Ground state of 12 particles with the Coulomb repulsion 1/r on an open cylinder

12 identical classical particles lie on the cylinder ρ = 1, 0 ≤ z ≤ 1 (ρ is the distance from the z axis). Each of the 66 pairs adds v = 1/r, with r the straight-line distance. Enclose the lowest energy E₀ over all configurations.

Bounds, including the cost of any other n, are rounded outwards (lower ones down, upper ones up). Gaps come from the printed bounds.

The tangent in r² at r = 1.65 gives v ≥ 0.90909 − 0.11131r² (rounded outwards). All points lie in a ball of squared radius 1.25, so Σ_pairs r² ≤ 180, and E₀ ≥ 39.96. A regular 12-gon at ρ = 1 has the distances 0.518, 1, 1.414, 1.732, 1.932, 2. Unrounded, they give v = 1.932, 1.000, 0.7071, 0.5774, 0.5176, 0.5000, so E₀ ≤ 59.9.

The best of 600 numerical descents (point group D6d), with its particles grouped by place on the meridian, and with distances and energies from the unrounded positions:
particles | ρ | z | azimuths φ (°) | nearest r | Σv within
6 | 1 | 0 | 0 60 120 180 240 300 | 1 | 10.964102
6 | 1 | 1 | 30 90 150 210 270 330 | 1 | 10.964102
Pairs between rows add 23.101499. The total, verified and rounded up, gives E₀ ≤ 45.02971.

Let K(x, x′) = Σ_m K_m(s, s′) cos m(φ − φ′), s being the place on the meridian. If each K_m is a positive semidefinite form in a few functions of s, then Σ_ij K, with i = j included, is a sum of squares. Subtracting it and sharing the one-body terms among the pairs gives E₀ ≥ 66 min [v − 2K(x, x′) + W(x) + W(x′)] with W = −K(x, x)/11. With functions adapted to the trial configuration above, a semidefinite program picks K at sampled positions, and the minimum is then bounded rigorously on small cells that cover all positions. Its dual, the relaxed optimum, is a pair distribution that no configuration need have. The table gives its (uncertified) particle count and mean z in zones cut midway between the rows above. Gaps are relative to 12a|v′(a)| = 12.0, with a = 1.00 the median nearest distance.
functions for m = 0, 1, … | relaxed optimum | lower bound | gap | seconds
3 2 1 | 6 at ≈0, 6 at 1 | 43.13 | 16% | 4.6
3 2 2 1 1 | 5.99 at ≈0, 6.01 at 1 | 44.372 | 5.5% | 4.6
4 3 3 3 2 2 1 | 6 at ≈0, 6 at 1 | 45.02923 | 0.0040% | 5.0

A harmonic costs nothing on a thin ring where its own sum vanishes. On the trial's first row of 6, the unrounded angles give Σ_ij cos m(φ − φ′) = 0, 0, 0, 0, 0, 36 for m = 1 to 6. Most of the best kernel's gap of 0.00048 is lost in passing from sampled positions to whole cells.

The number n of particles with z < 0.5 is 6 in the trial and 6 in the best kernel's relaxed optimum. Once n is fixed, pairs with two, one or no particles there can have separate minima. For n = 6 a new kernel gives 15 × 0.69960917 + 36 × 0.66819692 + 15 × 0.69867486 ≥ 45.02934. One more kernel is made for n = 0 to 5 together and one for n = 7 to 12 together (21 s in all), and each n takes the best bound from any kernel, the earlier ones included:
n | E, at least
0 to 3 | 47.28656
4 | 46.39416
5 | 45.48984
6 | 45.02934
7 | 45.48974
8 | 46.39460
9 to 12 | 47.28437
Every ground state thus has n = 6, and any other n costs at least 0.46 more. In all, 45.02934 ≤ E₀ ≤ 45.02971, a gap of 0.0031% against the tangent's 42%.